Shooting with a truncated series for a quadratic-plus-quartic potential in three dimensions

(a) A particle in three dimensions has H = −∇² + V with V = r⁴/4 + r²/2 (ħ²/2m = 1). E₀ is its lowest energy. Enclose E₀ with a few terms of a Taylor series.
(b) As in (a), with V = r⁴/4 + 4r².
(c) As in (a), with V = r⁴/4 + 9r².

(a) The ground state has no node, so work among radial states. Here ∇²ψ = ψ″ + 2ψ′/r, with weight r².

Solve (H − E)Pφ = 0 by a series P = Σcₙrⁿ with c₀ = 1, and cut it off, leaving (H − E)Pφ = Rφ. If P > 0 and R ≥ 0, Barta's inequality gives E₀ ≥ E. If R ≤ 0 up to a first zero of P, then Pφ cut off there is a trial state, and E₀ ≤ E.

With E = 14/5 and φ = e^(−3r²/4), n(n + 1)cₙ = (3n − 43/10)cₙ₋₂ − (7/4)cₙ₋₄ + (1/4)cₙ₋₆. So c₂ = (17/10)/6 = 17/60 and c₄ = (1309/600 − 7/4)/20 = 259/12000. Stopping there,
  P = 259r⁴/12000 + 17r²/60 + 1 > 0
  R = 259r⁸/48000 + 529r⁶/16000 + 5983r⁴/120000 ≥ 0
so E₀ ≥ 14/5 = 2.8.

With E = 17/5 and φ = e^(−3r²/4), n(n + 1)cₙ = (3n − 49/10)cₙ₋₂ − (7/4)cₙ₋₄ + (1/4)cₙ₋₆. So c₂ = (11/10)/6 = 11/60 and c₄ = (781/600 − 7/4)/20 = −269/12000. Stopping there,
  P(4) = 1 + 44/15 − 2152/375 < 0
  −R = 269r⁸/48000 − 1361r⁶/16000 + 43739r⁴/120000 = (269/48000)r⁴(r² − 8)² + 221r⁶/48000 + 233r⁴/40000 ≥ 0 up to r = 4
so E₀ ≤ 17/5 = 3.4.

So 2.80 ≤ E₀ ≤ 3.40, a gap of 20% of the zero-point energy. Numerically (uncertified) E₀ ≈ 3.058. On the same scale the lower bound misses it by 8.4%, and the upper by 11%.

(b) With E = 61/10 and φ = e^(−5r²/4), n(n + 1)cₙ = (5n − 43/5)cₙ₋₂ − (9/4)cₙ₋₄ + (1/4)cₙ₋₆. So c₂ = (7/5)/6 = 7/30 and c₄ = (133/50 − 9/4)/20 = 41/2000. Stopping there,
  P = 41r⁴/2000 + 7r²/30 + 1 > 0
  R = 41r⁸/8000 + 293r⁶/24000 + 1637r⁴/10000 ≥ 0
so E₀ ≥ 61/10 = 6.1.

With E = 25/4 and φ = e^(−r²), n(n + 1)cₙ = (4n − 33/4)cₙ₋₂ + (1/4)cₙ₋₆. So c₂ = (−1/4)/6 = −1/24 and c₄ = (−31/96)/20 = −31/1920. Stopping there,
  P(3) = 1 − 3/8 − 837/640 < 0
  −R = 31r⁸/7680 + r⁶/96 + 11r⁴/2560 ≥ 0 up to r = 3
so E₀ ≤ 25/4 = 6.25.

So 6.100 ≤ E₀ ≤ 6.250, a gap of 2.4% of the zero-point energy. Numerically (uncertified) E₀ ≈ 6.2172. On the same scale the lower bound misses it by 1.9%, and the upper by 0.53%.

(c) With E = 9 and φ = e^(−5r²/4), n(n + 1)cₙ = (5n − 23/2)cₙ₋₂ + (11/4)cₙ₋₄ + (1/4)cₙ₋₆. So c₂ = (−3/2)/6 = −1/4 and c₄ = (−17/8 + 11/4)/20 = 1/32. Stopping there,
  P = r⁴/32 − r²/4 + 1 = (1/32)(r² − 4)² + 1/2 > 0
  R = r⁸/128 + 3r⁶/128 + 9r⁴/64 ≥ 0
so E₀ ≥ 9.

With E = 46/5 and φ = e^(−3r²/2), n(n + 1)cₙ = (6n − 61/5)cₙ₋₂ + (1/4)cₙ₋₆. So c₂ = (−1/5)/6 = −1/30 and c₄ = (−59/150)/20 = −59/3000. Stopping there,
  P(3) = 1 − 3/10 − 1593/1000 < 0
  −R = 59r⁸/12000 + r⁶/120 + 3271r⁴/15000 ≥ 0 up to r = 3
so E₀ ≤ 46/5 = 9.2.

So 9.000 ≤ E₀ ≤ 9.200, a gap of 2.2% of the zero-point energy. Numerically (uncertified) E₀ ≈ 9.1016. On the same scale the lower bound misses it by 1.1%, and the upper by 1.1%.